Sturm sequences for a spin 7/2 with anisotropy in a tilted field

A spin 7/2 has H = D(Sᶻ)² + bSᶻ − 2hSˣ. Enclose the two lowest levels E₀ and E₁ for
  (a) D = 1, b = 1, h = 1
  (b) D = 1, b = 1, h = 3
  (c) D = −1, b = 8, h = 2
  (d) D = 1, b = −6, h = 1

Bounds are rounded outwards (lower ones down, upper ones up), and square roots are rounded up. Percentages come from the rounded numbers as printed, and are rounded up.

(a) In the states with Sᶻ = k − 7/2, for k = 0 to 7, H is tridiagonal, and the squared element from k to k + 1 is cₖ = h²(k + 1)(7 − k). The diagonal is d = (8.75, 3.75, 0.75, −0.25, 0.75, 3.75, 8.75, 15.75), and c = (7, 12, 15, 16, 15, 12, 7). With √c ≤ (2.7, 3.5, 3.9, 4, 3.9, 3.5, 2.7), Gershgorin gives E₀ ≥ −8.15. Gaussian elimination writes H − E as a sum of squares, weighted by the pivots q₀ = d₀ − E and qₖ₊₁ = dₖ₊₁ − E − cₖ/qₖ. By Sylvester's law of inertia, as many are negative as there are levels below E. They are exact fractions, shown rounded:
E | pivots (rounded) | levels below E
−6.1 | 14.85, 9.38, 5.57, 3.16, 1.78, 1.43, 6.48, 20.77 | 0
−6 | 14.75, 9.28, 5.46, 3.00, 1.42, −0.83, 29.26, 21.51 | 1
−2.1 | 10.85, 5.20, 0.54, −25.70, 3.47, 1.53, 3.01, 15.52 | 1
−2 | 10.75, 5.10, 0.40, −36.08, 3.19, 1.05, −0.65, 28.57 | 2
So −6.1 < E₀ < −6 and −2.1 < E₁ < −2. E₁ − E₀ is 4 to within 2.5%.

(b) The diagonal is d = (8.75, 3.75, 0.75, −0.25, 0.75, 3.75, 8.75, 15.75), and c = (63, 108, 135, 144, 135, 108, 63). With √c ≤ (8, 10.4, 11.7, 12, 11.7, 10.4, 8), Gershgorin gives E₀ ≥ −23.95.
E | pivots (rounded) | levels below E
−19.8 | 28.55, 21.34, 15.49, 10.83, 7.26, 4.95, 6.75, 26.21 | 0
−19.7 | 28.45, 21.24, 15.36, 10.66, 6.95, 4.01, 1.54, −5.39 | 1
−11.2 | 19.95, 11.79, 2.79, −37.41, 15.80, 6.41, 3.09, 6.55 | 1
−11.1 | 19.85, 11.68, 2.60, −41.06, 15.36, 6.06, 2.03, −4.26 | 2
So −19.8 < E₀ < −19.7 and −11.2 < E₁ < −11.1. E₁ − E₀ is 8.6 to within 1.2%.

(c) The diagonal is d = (−40.25, −26.25, −14.25, −4.25, 3.75, 9.75, 13.75, 15.75), and c = (28, 48, 60, 64, 60, 48, 28). With √c ≤ (5.3, 7, 7.8, 8, 7.8, 7, 5.3), Gershgorin gives E₀ ≥ −45.55.
E | pivots (rounded) | levels below E
−42.3 | 2.05, 2.39, 7.98, 30.53, 43.95, 50.68, 55.10, 57.54 | 0
−42.2 | 1.95, 1.59, −2.22, 64.99, 44.97, 50.62, 55.00, 57.44 | 1
−28.3 | −11.95, 4.39, 3.12, 4.84, 18.83, 34.86, 40.67, 43.36 | 1
−28.2 | −12.05, 4.27, 2.72, 1.88, −2.13, 66.16, 41.22, 43.27 | 2
So −42.3 < E₀ < −42.2 and −28.3 < E₁ < −28.2. E₁ − E₀ is 14 to within 0.8%.

(d) The diagonal is d = (33.25, 21.25, 11.25, 3.25, −2.75, −6.75, −8.75, −8.75), and c = (7, 12, 15, 16, 15, 12, 7). With √c ≤ (2.7, 3.5, 3.9, 4, 3.9, 3.5, 2.7), Gershgorin gives E₀ ≥ −14.95.
E | pivots (rounded) | levels below E
−13 | 46.25, 34.10, 23.90, 15.62, 9.23, 4.62, 1.65, 0.02 | 0
−12.9 | 46.15, 34.00, 23.80, 15.52, 9.12, 4.51, 1.49, −0.56 | 1
−9.2 | 42.45, 30.29, 20.05, 11.70, 5.08, −0.50, 24.39, 0.16 | 1
−9.1 | 42.35, 30.18, 19.95, 11.60, 4.97, −0.67, 18.32, −0.03 | 2
So −13 < E₀ < −12.9 and −9.2 < E₁ < −9.1. E₁ − E₀ is 3.8 to within 2.7%.